A moment hierarchy for spins 1 on a polyhedron of 4 triangles, 3 quadrilaterals and 7 hexagons

All 21 sites have spin s = 1. H = Σ J Sᵢ·Sⱼ over 33 bonds:
J = 1 on the path 1–2–…–21, 1–15, 1–16, 2–11, 3–10, 4–17, 5–18, 6–9, 7–21, 8–13, 12–14, 14–20, 15–20, 19–21
It has 1.0×10¹⁰ states and 6 site symmetries. Enclose its ground-state energy E₀.

Bounds are rounded outwards (lower ones down, upper ones up). Gaps and percentages come from the printed bounds.

Luttinger–Tisza. As a matrix, J + diag(μ) ⪰ 0 for μ = 2.07 on {1,12,13,16,19,21}, 2.98 on {2…11,17,18} and 1.81 on {14,15,20}. Then H + ½Σ μSᵢ² is a sum of squares, and E₀ ≥ −½Σ μ s(s+1) = −½(6×2.07×2 + 12×2.98×2 + 3×1.81×2) ≥ −53.610. With s² instead, unentangled states have ⟨H⟩ ≥ −26.805.

Or split H into solvable pieces and their symmetry images, and add up the minima. S(A) sums the spins on the sites A:
  0.5 S₃·S(2,4,10) ≥ −0.5×1×(3 + 1) = −2 [6 images]
  0.5 S(1,15,16)² ≥ 0; likewise S(12,13,14)² and S(19,20,21)²
  0.5 S₂·S(1,3) ≥ −0.5×1×(2 + 1) = −1.5; likewise S₇·S(6,21), S₈·S(9,13), S₁₁·S(10,12), S₁₇·S(4,16) and S₁₈·S(5,19)
  0.5 S₂·S(1,11) ≥ −0.5×1×(2 + 1) = −1.5; likewise S₇·S(8,21), S₈·S(7,13), S₁₁·S(2,12), S₁₇·S(16,18) and S₁₈·S(17,19)
  0.5 S(14,15,20)² ≥ 0
Pairs in several pieces get their full J: 2×0.5 = 1 on 1–2, 2–3, 2–11, 3–4, 3–10 (and pairs equivalent by symmetry). Subtract the squares' s(s+1) terms, 6×2 = 12. So E₀ ≥ −6×2 − 6×1.5 − 6×1.5 − 12 = −42. Luttinger–Tisza's optimum would make 0.5 S₃·S(2,4,10) ≈ −2.97, below its minimum.

Singlets on 1–16, 2–11, 3–4, 5–6, 7–21, 8–13, 9–10, 12–14, 17–18, 19–20 give E₀ ≤ −10×2 = −20.

Matrix-product states of spin 0 keeping 10, 30, 100 and 300 multiplets (16 s) certify E₀ ≤ −33.670, −34.504, −34.710 and −34.728. From below, minimize ⟨H⟩ over moments that obey ⟨O†O⟩ ≥ 0 for O in a growing span of operators, and two commutator conditions that any ground state meets. Quadratics are Sᵢ·Sⱼ, Sᵢ×Sⱼ and the symmetric traceless tensors SᵢᵃSⱼᵇ (also with i = j). Gaps are relative to the best trial energy, −34.728:
  the identity and the 21 spins, which is Luttinger–Tisza with the best μ (40 moments, <0.1 s): E₀ ≥ −53.453, gap 54%
  + quadratics on the 33 bonds (455 moments, 0.1 s): E₀ ≥ −36.627, gap 5.5%
  + quadratics on 87 pairs within distance 2 (1819 moments, 3 s): E₀ ≥ −36.251, gap 4.4%
  + ⟨[H, Sᵢ·Sⱼ×Sₖ]⟩ = 0 on connected sites (1819 moments, 3 s): E₀ ≥ −36.247, gap 4.4%
  + ⟨[O†, [H, O]]⟩ ≥ 0 on bonds (1819 moments, 4 s): E₀ ≥ −36.164, gap 4.1%
So −1.7221 ≤ E₀/21 ≤ −1.6537. Entanglement gains at least −26.805 + 34.728 = 7.923, and the enclosure's width, 1.436, is 18% of that.

The quadratics gain 17.202 in reaching −36.251. That bound falls to −37.522 (7% of the gain lost) without Sᵢ·Sⱼ, falls to −44.373 (47% of the gain lost) without Sᵢ×Sⱼ and falls to −36.255 (under 1% of the gain lost) without the tensors.

Uncertified mean ⟨Sᵢ·Sⱼ⟩ in the last relaxation (trial state in brackets), for 48 of the 210 pairs:
  distance 1: −1.319 (−1.305) on 6 pairs like 1–2, −0.728 (−0.551) on 6 pairs like 1–15, −0.902 (−0.973) on 3 pairs like 1–16, −1.254 (−1.223) on 6 pairs like 2–3, −1.239 (−1.214) on 3 pairs like 2–11, −1.232 (−1.190) on 3 pairs like 3–4, −1.285 (−1.268) on 3 pairs like 3–10
  distance 2: 0.816 (0.815) on 6 pairs like 1–3
  distance 3: −0.732 (−0.720) on 6 pairs like 1–4
  distance 4: 0.691 (0.613) on 6 pairs like 1–5
The pieces' gap of 21% arises as the trial state's unrounded correlations give 0.5 S₃·S(2,4,10) ≈ −1.84 against −2, 0.5 S(1,15,16)² ≈ 0.93 against 0, 0.5 S₂·S(1,3) ≈ −1.26 against −1.5, 0.5 S₂·S(1,11) ≈ −1.26 against −1.5 and 0.5 S(14,15,20)² ≈ 0.68 against 0.

With ⟨H⟩ at most the trial energy, quadratics and commutators certify that in any ground state ⟨Sᵢ·Sⱼ⟩, averaged over the 6 pairs like 1–15, is in [−1.259, −0.088], out of [−2, 1]. Likewise S(S+1) ≤ 14.5, so the total spin is at most 3.